A strict-correlation bound on the ground state of five electrons hopping on 9 sites of a kagome lattice

A finite lattice model has five spin-polarized electrons, at most one per site. Along two unit vectors at 60°, the sites are A (1,0), B (1,1), C (0,2), D (1,2), E (1,3), F (0,4), G (1,4), H (2,4), J (1,5):

  A
   B
  C D
     E
    F G H
       J

The softened Coulomb pair energy 240/(r + 2) is rounded to w = 80, 64, 60, 52, 48, 44, 43, 40, 36, 34 at squared distances r² = 1, 3, 4, 7, 9, 12, 13, 16, 21, 25. A trap 8r² around E gives the rounded site energies v = A 72, B 32, C 24, D 8, E 0, F 8, G 8, H 24, J 32. With n_i counting the particles on site i, the Hamiltonian is Ĥ = T + Σ v_i n_i + W, where W is the total repulsion and T hops with amplitude −t = −8 along the bonds AB, BC, BD, CD, DE, EF, EG, FG, GH, GJ, HJ. E₀ is its lowest eigenvalue.

Bounds are rounded outwards (lower ones down, upper ones up). Gaps come from the printed numbers.

The pair energies are
   B  C  D  E  F  G  H  J
A 80 64 60 48 43 40 36 34
B    80 80 60 52 48 43 40
C       80 64 60 52 44 43
D          80 64 60 52 48
E             80 80 64 60
F                80 60 64
G                   80 80
H                      80

Upper bounds. Without hopping, the best configuration (list of occupied sites) is ADFHJ, with repulsion 60 + 43 + 36 + 34 + 64 + 52 + 48 + 60 + 64 + 80 = 541 and site energy 144, so E₀ ≤ 685. A trial vector from diagonalizing 126 states gives E₀ ≤ 654.19, with ⟨n⟩ = A 0.67, B 0.41, C 0.51, D 0.41, E 0.32, F 0.63, G 0.20, H 0.96, J 0.90 (rounding makes them total 5.01). Gaps are relative to the 30.81 that hopping gains.

Lower bounds. For any potential u, Ĥ = (T + Σ (v_i + u_i) n_i) + (W − Σ u_i n_i). The first part describes free fermions, and is at least the sum of its lowest filled levels, which are rounded down here. The second is classical, and is at least its minimum over the 126 configurations.
1. Take u = 0. The filled levels sum to −14.10 − 0.36 + 8.54 + 13.75 + 26.07 = 33.90. The classical minimum is 528, at ACFHJ. So E₀ ≥ 561.90 (gap 300%).
2. Take u = −v, which leaves bare hopping. The filled levels sum to −21.65 − 17.37 − 8.45 − 2.49 + 4.47 = −45.49. The classical minimum is 541 + 144 = 685, at ADFHJ. So E₀ ≥ 639.51 (gap 48%).
3. Take the mean field of the trial occupations, Σ_{j≠i} w_ij ⟨n_j⟩, rounded and shifted: u = (0, 60, 52, 79, 98, 58, 116, 26, 27). The filled levels sum to 43.71 + 62.21 + 63.66 + 65.05 + 71.79 = 306.42. The classical minimum is 607 − 353 = 254, at BCEGJ. So E₀ ≥ 560.42 (gap 304%).
4. Maximize over u, which is Kohn–Sham theory with the strictly correlated functional, and round: u = (0, 42, 39, 57, 68, 55, 64.5, 35.5, 30.5). The filled levels sum to 44.55 + 48.99 + 55.60 + 67.64 + 69.06 = 285.84. The classical minimum is 565 − 202 = 363, at ACEGJ (tied with ADFGH, ADFHJ, BCEGJ, BCEHJ, BCFGH and BDFHJ). So E₀ ≥ 648.84 (gap 17%).

Before u is rounded, mixtures of the free ground states and of the classical minima share one density, A 0.62, B 0.38, C 0.48, D 0.52, E 0.41, F 0.59, G 0.26, H 0.90, J 0.83 (uncertified; rounding makes them total 4.99). The gap of 5.35 has two sources: the trial vector lies 1.40 above step 4's sum of levels and 3.95 above its classical minimum. Eight of the vector's likeliest configurations are
configuration | repulsion W | Σu | W − Σu above its minimum | probability
ADFHJ | 541 | 178 | 0 | 0.159
ACFHJ | 528 | 160 | 5 | 0.139
ACEHJ | 537 | 173 | 1 | 0.102
BCFHJ | 566 | 202 | 1 | 0.091
BDFHJ | 583 | 220 | 0 | 0.083
BCEHJ | 578 | 215 | 0 | 0.059
ADEHJ | 562 | 191 | 8 | 0.053
ABFHJ | 532 | 163 | 6 | 0.037

Changing the hopping, with u optimized anew and each gap relative to that hopping's gain:
t | E₀ ≥, with u = 0 | E₀ ≥, best u | E₀ ≤ | gap
2 | 574.9 | 678.35 | 680.64 | 53%
5 | 570.0 | 664.04 | 668.32 | 26%
8 | 561.9 | 648.84 | 654.19 | 17%
15 | 537.5 | 612.53 | 619.15 | 10%
50 | 358.9 | 420.42 | 425.47 | 1.9%
200 | −488.7 | −429.81 | −425.83 | 0.36%